A sum of squares for a compass model in a field on an infinite chain of period three

Each site has a spin ½ with Pauli matrices X, Y, Z, and a string is a product of these. H is the sum of h over all shifts of the site numbers by multiples of 3. Enclose the ground-state energy per cell, e₀, for
  (a) h = −4X₁X₂ − 4Y₂Y₃ − 4Z₃Z₄ − 2Z₁ − Z₂ − Z₃
  (b) h = 3Z₁Z₂ + Y₂Y₃ + 3X₃X₄ − X₁ − 2X₂ − X₃
  (c) h = −X₁X₂ − 2Y₂Y₃ − 2Z₃Z₄ − 2Y₁ − Y₂ − Y₃

Bounds are rounded outwards (lower ones down, upper ones up). Unless stated otherwise, percentages come from the rounded numbers as printed.

(a) Giving each term its own lowest eigenvalue, e₀ ≥ −16. The aim is to write the energy as a constant plus squares A†A, whose means cannot be negative. H is unchanged by shifts. Average the ground state over them, and write ≃ between operators that then have equal means. In A†A, two strings with real coefficients leave a cross term only if they commute, and a relative factor i reverses that. Take
  A₁ = 5 − 9Y₂Y₃ + 4iY₂X₃ + 2iX₂Y₃ − 2iX₁Z₂Y₃ − 2iZ₃Y₄X₅
    A₁†A₁ = 134 − 90Y₂Y₃ − 72Z₃ − 36Z₂ − 36X₁X₂ − 36Y₂X₃Y₄X₅ + 16Z₂Z₃ + 16X₁X₂Z₃
  A₂ = 4X₁X₂ + 4Z₂ − 5Z₃
    A₂² = 57 − 40X₁X₂Z₃ − 40Z₂Z₃
  A₃ = 6 − 4Z₃Z₄ − 3X₄X₅ − 2Z₄ − 2iY₂X₃Z₄
    A₃†A₃ = 69 − 48Z₃Z₄ − 36X₄X₅ − 24Z₄ + 16Z₃ − 16Y₂Y₃ + 12Y₂X₃Y₄X₅ ≃ 69 − 48Z₃Z₄ − 36X₁X₂ − 24Z₁ + 16Z₃ − 16Y₂Y₃ + 12Y₂X₃Y₄X₅
Let W = 5A₁†A₁ + 2A₂² + 15A₃†A₃, and compare it with the energy term by term:
operator | coefficient in W | in 180h
X₁X₂ | 5·(−36) + 15·(−36) = −720 | −720
Y₂Y₃ | 5·(−90) + 15·(−16) = −690 | −720
Z₃Z₄ | 15·(−48) = −720 | −720
Z₁ | 15·(−24) = −360 | −360
Z₂ | 5·(−36) = −180 | −180
Z₃ | 5·(−72) + 15·16 = −120 | −180
Y₂X₃Y₄X₅ | 5·(−36) + 15·12 = 0 | 0
Z₂Z₃ | 5·16 + 2·(−40) = 0 | 0
X₁X₂Z₃ | 5·16 + 2·(−40) = 0 | 0
1 | 5·134 + 2·57 + 15·69 = 1819 | 0
So 180h ≃ W − 1819 − 30Y₂Y₃ − 60Z₃. As ⟨W⟩ ≥ 0 and no string's mean exceeds 1 in size, e₀ ≥ (−1819 − 30 − 60)/180 = −1909/180 ≥ −10.6056.

For an upper bound, take the state (unnormalized, with Z = 1 on ↑), repeated every three sites:
  7|↑↑↑⟩ − 2|↑↓↓⟩ + 2|↓↓↑⟩ on sites 1, 2 and 3, with ⟨Z₁⟩ = ⟨Z₃⟩ = 49/57, ⟨Z₂⟩ = 41/57, ⟨X₁X₂⟩ = ⟨Y₂Y₃⟩ = 28/57
A term's mean is the product of its parts' means in the blocks. This gives ⟨h⟩ = −4·(28/57) − 4·(28/57) − 4·(49/57)·(49/57) − 2·(49/57) − 41/57 − 49/57 ≤ −10.1840.

Hence −10.6056 ≤ e₀ ≤ −10.1840, a gap of 4.1% of the trial energy's depth below the spectrum's mean (at 0). A ring of 12 sites gives −10.261 (uncertified). Of the unrounded lower bound's slack in that ring, in shares rounded to add up, the squares in turn hold 23%, 13%, 24%, and the leftover terms 40%.

(b) Term by term, e₀ ≥ −11. Average as before. Take
  A₁ = 10 + 10X₃X₄ − 3X₃ − 2Z₄Z₅ − X₄ − 8iX₃Y₄Z₅
    A₁†A₁ = 278 + 238X₃X₄ − 80X₃ + 120Z₄Z₅ − 80X₄ − 4X₃Z₄Z₅ ≃ 278 + 238X₃X₄ − 80X₃ + 120Z₁Z₂ − 80X₁ − 4X₃Z₄Z₅
  A₂ = 5Y₂ + 2Y₃ + 4iZ₂ + 3iZ₁X₂
    A₂†A₂ = 54 + 20Y₂Y₃ − 40X₂ + 30Z₁Z₂
Let W = A₁†A₁ + 4A₂†A₂:
operator | in W | in 80h
Z₁Z₂ | 120 + 4·30 = 240 | 240
Y₂Y₃ | 4·20 = 80 | 80
X₃X₄ | 238 | 240
X₁ | −80 | −80
X₂ | 4·(−40) = −160 | −160
X₃ | −80 | −80
X₃Z₄Z₅ | −4 | 0
1 | 278 + 4·54 = 494 | 0
So 80h ≃ W − 494 + 2X₃X₄ + 4X₃Z₄Z₅. Thus e₀ ≥ (−494 − 2 − 4)/80 = −25/4 = −6.25.

For an upper bound, start from the uniform mixture with X₂ = X₃ = 1, X₃X₄ = −1, repeated every three sites. With c = cos θ and s = sin θ, U = exp(iθG/2) has U†PU = cP + i·sPG if P anticommutes with G. Apply U, with all its repeats, for
  G = Z₁Y₂, c₁ = 4/5, s₁ = −3/5
Only products of the fixed strings have nonzero means in the starting state, so ⟨Z₁Z₂⟩ = s₁ = −3/5, ⟨Y₂Y₃⟩ = 0, ⟨X₃X₄⟩ = ⟨X₁⟩ = −c₁ = −4/5, ⟨X₂⟩ = c₁ = 4/5, ⟨X₃⟩ = 1. This gives ⟨h⟩ = 3·(−3/5) + 3·(−4/5) + 4/5 − 2·(4/5) − 1 = −6.

Hence −6.25 ≤ e₀ ≤ −6, a gap of 4.2% of the trial energy's depth below the spectrum's mean (at 0). A ring of 12 sites gives −6.084. The squares hold 39%, 45%, and the leftover terms 16%.

(c) Term by term, e₀ ≥ −9. Average as before. Take
  A₁ = 5 − 12Z₃Z₄ − 10iZ₃X₄ + 3iZ₃Y₄X₅
    A₁†A₁ = 278 − 120Z₃Z₄ − 240Y₄ − 72X₄X₅ ≃ 278 − 120Z₃Z₄ − 240Y₁ − 72X₁X₂
  A₂ = 4X₁X₂ − Y₂ − 4iX₁Z₂
    A₂†A₂ = 33 − 32Y₂ − 8X₁X₂
  A₃ = 3 − 2Y₂Y₃ − Z₃Z₄ − Y₃
    A₃² = 15 − 12Y₂Y₃ − 6Z₃Z₄ − 6Y₃ + 4Y₂
Let W = A₁†A₁ + 6A₂†A₂ + 20A₃²:
operator | in W | in 120h
X₁X₂ | −72 + 6·(−8) = −120 | −120
Y₂Y₃ | 20·(−12) = −240 | −240
Z₃Z₄ | −120 + 20·(−6) = −240 | −240
Y₁ | −240 | −240
Y₂ | 6·(−32) + 20·4 = −112 | −120
Y₃ | 20·(−6) = −120 | −120
1 | 278 + 6·33 + 20·15 = 776 | 0
So 120h ≃ W − 776 − 8Y₂. Thus e₀ ≥ (−776 − 8)/120 = −98/15 ≥ −6.5334.

For an upper bound, start from the uniform mixture with Y₁ = Y₂ = Y₂Y₃ = 1, repeated every three sites. Apply U, with all its repeats, in turn for
  G = Z₃X₄, c₁ = 12/13, s₁ = −5/13
  G = Z₁X₂, c₂ = 40/41, s₂ = 9/41
Then ⟨X₁X₂⟩ = c₁s₂ = 108/533, ⟨Y₂Y₃⟩ = ⟨Y₁⟩ = c₁c₂ = 480/533, ⟨Z₃Z₄⟩ = −s₁ = 5/13, ⟨Y₂⟩ = c₂ = 40/41, ⟨Y₃⟩ = c₁ = 12/13. This gives ⟨h⟩ = −108/533 − 2·(480/533) − 2·(5/13) − 2·(480/533) − 40/41 − 12/13 = −3450/533 ≤ −6.4727.

Hence −6.5334 ≤ e₀ ≤ −6.4727, a gap of 0.94% of the trial energy's depth below the spectrum's mean (at 0). A ring of 12 sites gives −6.481. The squares hold 29%, 9%, 60%, and the leftover terms 2%.